Necessary and sufficient conditions for the well r e^(−r) + 12r e^(−2r) to bind

In the continuum in three dimensions, H = −∇² − g v(r) (ħ = 1, mass ½), with v(r) = r e^(−r) + 12r e^(−2r). For angular momenta ℓ = 0, 1, 2, 4, 6, 7 and 8, bound the coupling at which the first bound state appears.

Bounds and their coefficients are rounded outwards (lower bounds down, sufficient couplings up). The table of lower bounds and the errors come from the printed numbers.

With t = ln r and λ = ℓ + ½, a sector binds exactly when some w(t), which stands for √r times the radial function, has ∫(w′² + λ²w²) dt < g∫q w² dt, where q = r²v. Hölder's inequality and the sharp Sobolev inequality on the line then require g^p I(p) ≥ C(2λ)^(2p−1), with I(p) = ∫q^p dt and C = p^p Γ(p)²/((p − 1)^(p−1) Γ(2p)) (Glaser–Martin–Grosse–Thirring). p = 1 is Bargmann's condition.

I(1) = ∫ [r²e^(−r) + 12r²e^(−2r)] dr = 2 + 3 = 5, so g ≥ 2λ/5
I(5/4) = ∫ r^(3/2) (r e^(−r) + 12r e^(−2r))^(5/4) dr ≈ 5.80122, so g ≥ 0.63175λ^(6/5)
I(3/2) = ∫ r²(r e^(−r) + 12r e^(−2r))^(3/2) dr ≈ 6.87438, so g ≥ 0.70635λ^(4/3)
I(2) = ∫ [r⁵e^(−2r) + 24r⁵e^(−3r) + 144r⁵e^(−4r)] dr = 15/8 + 320/81 + 135/32 = 26035/2592 ≈ 10.0444, so g ≥ 0.72868λ^(3/2)
I(3) = ∫ [r⁸e^(−3r) + 36r⁸e^(−4r) + 432r⁸e^(−5r) + 1728r⁸e^(−6r)] dr = 4480/2187 + 2835/512 + 3483648/390625 + 560/81 ≈ 23.4173, so g ≥ 0.67494λ^(5/3)
I(4) = ∫ [r¹¹e^(−4r) + 48r¹¹e^(−5r) + 864r¹¹e^(−6r) + 6912r¹¹e^(−7r) + 20736r¹¹e^(−8r)] dr ≈ 58.0491, so g ≥ 0.62164λ^(7/4)
I(6) = ∫ [r¹⁷e^(−6r) + 72r¹⁷e^(−7r) + 2160r¹⁷e^(−8r) + 34560r¹⁷e^(−9r) + 311040r¹⁷e^(−10r) + 1492992r¹⁷e^(−11r) + 2985984r¹⁷e^(−12r)] dr ≈ 389.814, so g ≥ 0.55202λ^(11/6)
p → ∞ is Hardy's bound. q peaks at r ≈ 1.80, where dq/dr = −r²(r − 3)e^(−r) − 12r²(2r − 3)e^(−2r) vanishes, and q ≤ 2.8763 gives g ≥ 0.34766λ².

The resulting lower bounds on g are:
ℓ | p = 1 | 5/4 | 3/2 | 2 | 3 | 4 | 6 | ∞
0 | 0.200 | 0.2749 | 0.2803 | 0.257 | 0.212 | 0.184 | 0.154 | 0.0869
1 | 0.600 | 1.02 | 1.21 | 1.338 | 1.326 | 1.263 | 1.16 | 0.782
2 | 1.00 | 1.89 | 2.39 | 2.88 | 3.1081 | 3.089 | 2.96 | 2.17
4 | 1.80 | 3.84 | 5.24 | 6.95 | 8.27 | 8.642 | 8.699 | 7.04
6 | 2.60 | 5.97 | 8.56 | 12.0 | 15.2 | 16.44 | 17.072 | 14.6
7 | 3.00 | 7.08 | 10.3 | 14.9 | 19.3 | 21.1 | 22.19 | 19.5
8 | 3.40 | 8.23 | 12.2 | 18.0 | 23.8 | 26.3 | 27.91 | 25.1

Martin's s-wave condition is g² ∫v dr ∫r²v dr ≥ 1. Here ∫v dr = 1 + 3 = 4 and ∫r²v dr = 6 + 9/2 = 21/2 = 10.5, so g ≥ 0.154.

Any trial w gives a sufficient coupling, the left side's integral over the right's. Calogero's has a kink at r = R, and the Sobolev optimizers are smooth.
ℓ = 0: √min(r/R, R/r) with R = 1.8 gives 1/3.0861, or 0.325. √sech(ln(r/1.7)) gives (3π/8)/4.17369, or 0.28227.
ℓ = 1: min(r/R, R/r)^(3/2) with R = 1.8 gives 3/1.6235, or 1.85. sech(3 ln(r/1.8)/2) gives 4/2.93669, or 1.3621.
ℓ = 2: min(r/R, R/r)^(5/2) with R = 1.8 gives 5/1.06835, or 4.69. sech²(5 ln(r/1.8)/4) gives 8/2.56533, or 3.1186.
ℓ = 4: min(r/R, R/r)^(9/2) with R = 1.8 gives 9/0.62279, or 14.46. sech⁵(9 ln(r/1.8)/10) gives (1536/77)/2.28161, or 8.743.
ℓ = 6: min(r/R, R/r)^(13/2) with R = 1.8 gives 13/0.43682, or 29.8. sech⁵(13 ln(r/1.8)/10) gives (6656/231)/1.68068, or 17.145.
ℓ = 7: min(r/R, R/r)^(15/2) with R = 1.8 gives 15/0.37976, or 39.5. sech⁸(15 ln(r/1.8)/16) gives (98304/2431)/1.80756, or 22.372.
ℓ = 8: min(r/R, R/r)^(17/2) with R = 1.7 gives 17/0.33454, or 50.9. sech⁸(17 ln(r/1.8)/16) gives (32768/715)/1.6203278, or 28.28402.

A validated node count gives the true thresholds, and relative errors are measured from the middle of its interval. The table has them for the better upper bound and for the best finite p above. Its last columns share out the latter's loss, unless that is negligible, between the two inequalities, in the true state (uncertified).
ℓ | between | upper bound's error | p | its error | Hölder's share | Sobolev's
0 | 0.281767 and 0.281768 | 0.18% | 3/2 | 0.52% | 79% | 21%
1 | 1.35261 and 1.35262 | 0.70% | 2 | 1.1% | 59% | 41%
2 | 3.11413 and 3.11414 | 0.14% | 3 | 0.19% | 59% | 41%
4 | 8.7221 and 8.7222 | 0.24% | 6 | 0.27% | 54% | 46%
6 | 17.1119 and 17.1120 | 0.19% | 6 | 0.23% | 53% | 47%
7 | 22.3500 and 22.3501 | 0.098% | 6 | 0.72% | 53% | 47%
8 | 28.283558 and 28.283559 | 0.0016% | 6 | 1.3% | 53% | 47%